Lattice gas on the 1/5-depleted square lattice, with V₁, V₁′, V₂, W₁ and W₂

The infinite 1/5-depleted square lattice consists of the integer points (x, y) with x + 2y not divisible by 5, with metric R² = x² + y². Each site has an occupation n = 0 or 1, and H = Σ V nᵢnⱼ + Σ W nᵢnⱼnₖ, counting each pair once, with couplings labelled by symmetry class. W₁ acts on every image of the right triangle (1,0), (0,1), (1,1) (1 per site). W₂ acts on every image of the right triangle (1,0), (2,0), (1,1) (1 per site).

class | R² | example | pairs per site
1 | 1 | (1,0) to (2,0) | 1
1′ | 1 | (0,1) to (1,1) | 1/2
2 | 2 | (1,0) to (0,1), ends share no class-1 neighbours | 1

Bound the least energy per site E₀ at each density θ from 0 to 1, for (V₁, V₁′, V₂, W₁, W₂) = (6, 2, 2, 3, 1), (4, 3, 1, 1, 1), (8, 1, −1, 3, 1), (6, 1, 6, −2, 1) and (3, 1, 1, 1, −1).

With spatial averages θ = ⟨n⟩, P = ⟨nᵢnⱼ⟩ and T = ⟨nᵢnⱼnₖ⟩, the energy per site is E = V₁P₁ + (1/2)V₁′P₁′ + V₂P₂ + W₁T₁ + W₂T₂. An inequality that holds in every state of a small cluster can be averaged over all the cluster's symmetry images. That makes it a linear constraint on these moments in any configuration, periodic or not. Below, a, b, c, … are the values on a cluster's sites, in order, and brackets give the classes of their pairs. Coexisting domains of two structures attain the chord between their points (θ, E). Kanamori's method proves a chord to be E₀ by writing E minus the chord as a sum of nonnegative terms.

For (6, 2, 2, 3, 1), E = 6P₁ + P₁′ + 2P₂ + 3T₁ + T₂. A search of periodic cells suggests these structures, with moments (θ, P₁, P₁′, P₂, T₁, T₂):
I: the empty lattice; (0, 0, 0, 0, 0, 0); E = 0
II: particles only where 2x − y ≡ 1, 4, 8, 12 mod 15 (12-site cell); (1/3, 0, 0, 0, 0, 0); E = 0
III: particles only where 2x − y ≡ 1, 4 mod 5 (4-site cell); (1/2, 0, 1/2, 0, 0, 0); E = 1/2
IV: vacancies only where 2x − y ≡ 1, 4, 8, 12 mod 15 (12-site cell); (2/3, 1/3, 1/3, 1/3, 0, 1/6); E = 19/6
V: vacancies only where 2x − y ≡ 2 mod 5 (4-site cell); (3/4, 1/2, 1/2, 1/2, 1/4, 1/4); E = 11/2
VI: the full lattice; (1, 1, 1, 1, 1, 1); E = 13

Chord I–II is exact, as E = 6P₁ + P₁′ + 2P₂ + 3T₁ + T₂ ≥ 0.
On the right triangle a (1,0), b (0,1), c (1,1) [ac in class 1; bc in 1′; ab in 2], the integer N = a+b+c has ⟨N⟩ = 3θ and ⟨N²⟩ = 3θ + 2P₁ + 2P₁′ + 2P₂, so (N−1)(N−2) ≥ 0 gives L₁ = 1 − 3θ + P₁ + P₁′ + P₂ ≥ 0.
Chord II–III is exact, as E − (3θ − 1) = L₁ + 5P₁ + P₂ + 3T₁ + T₂ ≥ 0.
On (1,0), (0,1) [in class 2], L₂ = ⟨(1−a)(1−b)⟩ = 1 − 2θ + P₂ ≥ 0.
On (1,0), (2,0) [in class 1], L₃ = ⟨(1−a)(1−b)⟩ = 1 − 2θ + P₁ ≥ 0.
On the square a (1,0), b (2,0), c (1,1), d (2,1), add these lines, whose means follow the arrows:
  −(a + b + c + d) → −4θ
  abc + abd + acd + bcd → 4T₂
Over 2⁴ states the least sum is −2, so L₄ = 1 − 2θ + 2T₂ ≥ 0.
Chord III–IV is exact, as E − (16θ − 15/2) = L₁ + L₂ + 5L₃ + (1/2)L₄ + 3T₁ ≥ 0.
On (0,1), (1,1) [in class 1′], L₅ = ⟨(1−a)(1−b)⟩ = 1 − 2θ + P₁′ ≥ 0.
On (1,0), (0,1), (1,1) [ac in 1; ab in 2; abc in T₁], L₆ = ⟨a(1−b)(1−c)⟩ = θ − P₁ − P₂ + T₁ ≥ 0.
Chord IV–V is exact, as E − (28θ − 31/2) = 5L₂ + 9L₃ + (1/2)L₄ + L₅ + 3L₆ ≥ 0.
On (1,0), (2,0), (1,1) [ab, ac in class 1; abc in T₂], L₇ = ⟨a(1−b)(1−c)⟩ = θ − 2P₁ + T₂ ≥ 0.
Chord V–VI is exact, as E − (30θ − 17) = 5L₂ + 11L₃ + L₅ + 3L₆ + L₇ ≥ 0.

So at chemical potential μ the ground state has θ = 1/3 for 0 < μ < 3, θ = 1/2 for 3 < μ < 16, θ = 2/3 for 16 < μ < 28 and θ = 3/4 for 28 < μ < 30. A linear program at fixed θ also bounds E₀, starting from the range that the one-site moment leaves each term alone (Fréchet's inequalities). The table gives its bound at the θ of II, III, IV and V as larger clusters are admitted, and the worst gap there, relative to the 9/4 by which III beats a random arrangement with the same θ, which has E = 11/4.

θ | 1/3 | 1/2 | 2/3 | 3/4 | gap
each term alone (Fréchet) | 0 | 0 | 3 | 11/2 | 22%
plus L on ≤ 3 sites | 0 | 1/2 | 3 | 11/2 | 7.4%
plus L on ≤ 4 sites | 0 | 1/2 | 19/6 | 11/2 | 0

For (4, 3, 1, 1, 1), E = 4P₁ + (3/2)P₁′ + P₂ + T₁ + T₂. The candidates are:
I: θ = 0, E = 0
II: θ = 1/3, E = 0
VII: particles only where x + y ≡ 0 mod 2 (8-site cell); (1/2, 0, 0, 1/2, 0, 0); E = 1/2
IV: θ = 2/3, E = 7/3
V: θ = 3/4, E = 15/4
VI: θ = 1, E = 17/2

Chord I–II is exact, as E = 4P₁ + (3/2)P₁′ + P₂ + T₁ + T₂ ≥ 0.
Chord II–VII is exact, as E − (3θ − 1) = L₁ + 3P₁ + (1/2)P₁′ + T₁ + T₂ ≥ 0.
Chord VII–IV is exact, as E − (11θ − 5) = L₁ + 3L₃ + (1/2)L₄ + (1/2)L₅ + T₁ ≥ 0.
Chord IV–V is exact, as E − (17θ − 9) = 2L₂ + 5L₃ + (1/2)L₄ + (3/2)L₅ + L₆ ≥ 0.
Chord V–VI is exact, as E − (19θ − 21/2) = 2L₂ + 7L₃ + (3/2)L₅ + L₆ + L₇ ≥ 0.
So θ = 1/3 for 0 < μ < 3, θ = 1/2 for 3 < μ < 11, θ = 2/3 for 11 < μ < 17 and θ = 3/4 for 17 < μ < 19. At θ = 1/2 the linear program's bound, with Fréchet's inequalities always kept, drops from 1/2 to 0 without L₁. No other single L matters there.

For (8, 1, −1, 3, 1), E = 8P₁ + (1/2)P₁′ − P₂ + 3T₁ + T₂. The candidates are:
I: θ = 0, E = 0
VII: θ = 1/2, E = −1/2
IV: θ = 2/3, E = 8/3
V: θ = 3/4, E = 19/4
VI: θ = 1, E = 23/2

Chord I–VII is exact, as E + θ = L₆ + 9P₁ + (1/2)P₁′ + 2T₁ + T₂ ≥ 0.
Chord VII–IV is exact, as E − (19θ − 10) = 9L₃ + (1/2)L₄ + (1/2)L₅ + L₆ + 2T₁ ≥ 0.
Chord IV–V is exact, as E − (25θ − 14) = 2L₂ + 11L₃ + (1/2)L₄ + (1/2)L₅ + 3L₆ ≥ 0.
Chord V–VI is exact, as E − (27θ − 31/2) = 2L₂ + 13L₃ + (1/2)L₅ + 3L₆ + L₇ ≥ 0.
So θ = 1/2 for −1 < μ < 19, θ = 2/3 for 19 < μ < 25 and θ = 3/4 for 25 < μ < 27.

For (6, 1, 6, −2, 1), E = 6P₁ + (1/2)P₁′ + 6P₂ − 2T₁ + T₂. The candidates are:
I: θ = 0, E = 0
II: θ = 1/3, E = 0
III: θ = 1/2, E = 1/4
VIII: vacancies only where 3x + y ≡ 1, 4 mod 10 (8-site cell); (3/4, 1/2, 3/4, 1/2, 1/2, 1/4); E = 45/8
VI: θ = 1, E = 23/2

On (1,0), (0,1), (1,1) [ab in class 2; abc in T₁], L₈ = ⟨ab(1−c)⟩ = P₂ − T₁ ≥ 0.
Chord I–II is exact, as E = 2L₈ + 6P₁ + (1/2)P₁′ + 4P₂ + T₂ ≥ 0.
Chord II–III is exact, as E − ((3/2)θ − 1/2) = (1/2)L₁ + 2L₈ + (11/2)P₁ + (7/2)P₂ + T₂ ≥ 0.
On (1,0), (0,1), (1,1) [ac in 1; bc in 1′; ab in 2; abc in T₁], L₉ = ⟨(1−a)(1−b)(1−c)⟩ = 1 − 3θ + P₁ + P₁′ + P₂ − T₁ ≥ 0.
Chord III–VIII is exact, as E − ((43/2)θ − 21/2) = 4L₂ + (11/2)L₃ + (1/2)L₄ + (3/2)L₈ + (1/2)L₉ ≥ 0.
Chord VIII–VI is exact, as E − ((47/2)θ − 12) = 4L₂ + (15/2)L₃ + L₇ + (3/2)L₈ + (1/2)L₉ ≥ 0.
So θ = 1/3 for 0 < μ < 3/2, θ = 1/2 for 3/2 < μ < 43/2 and θ = 3/4 for 43/2 < μ < 47/2.

For (3, 1, 1, 1, −1), E = 3P₁ + (1/2)P₁′ + P₂ + T₁ − T₂. The candidates are:
I: θ = 0, E = 0
II: θ = 1/3, E = 0
III: θ = 1/2, E = 1/4
IX: vacancies only at (1,0), (3,0), (0,1), (2,1), (1,3), (0,4), with periods (4,−2), (2,4) (16-site cell); (5/8, 1/4, 1/4, 3/8, 0, 1/4); E = 1
X: vacancies only where 3x + y ≡ 1, 9 mod 10 (8-site cell); (3/4, 1/2, 1/2, 1/2, 1/4, 1/2); E = 2
VI: θ = 1, E = 9/2

On (1,0), (2,0), (1,1) [ac in class 1; abc in T₂], L₁₀ = ⟨ac(1−b)⟩ = P₁ − T₂ ≥ 0.
Chord I–II is exact, as E = L₁₀ + 2P₁ + (1/2)P₁′ + P₂ + T₁ ≥ 0.
Chord II–III is exact, as E − ((3/2)θ − 1/2) = (1/2)L₁ + L₁₀ + (3/2)P₁ + (1/2)P₂ + T₁ ≥ 0.
On a (0,−1), b (1,−1), c (1,0), d (2,0), e (−1,1), f (0,1), g (1,1), k (0,2), add:
  −(b + f) → −2θ
  ef → P₁
  −(bc + fg) → −2P₁′
  bf − ae → 0, in a further class 4, with R² = 5
  abc + bcd + cfg + fgk → 4T₁
  −(cdg + efk) → −2T₂
Over 2⁸ states the least sum is −2, so L₁₁ = 2 − 2θ + P₁ − 2P₁′ + 4T₁ − 2T₂ ≥ 0.
Chord III–IX is exact, as E − (6θ − 11/4) = L₁ + (5/4)L₃ + (1/2)L₁₀ + (1/4)L₁₁ ≥ 0.
Chord IX–X is exact, as E − (8θ − 4) = (3/2)L₃ + (1/2)L₅ + L₉ + (1/2)L₁₁ ≥ 0.
Chord X–VI is exact, as E − (10θ − 11/2) = 2L₂ + 3L₃ + (1/2)L₅ + L₆ + L₁₀ ≥ 0.
So θ = 1/3 for 0 < μ < 3/2, θ = 1/2 for 3/2 < μ < 6, θ = 5/8 for 6 < μ < 8 and θ = 3/4 for 8 < μ < 10. At θ = 1/2 the linear program's bound drops from 1/4 to 0 without L₁₀. No other single L matters there.

The searches whose results were kept took 0.5 s.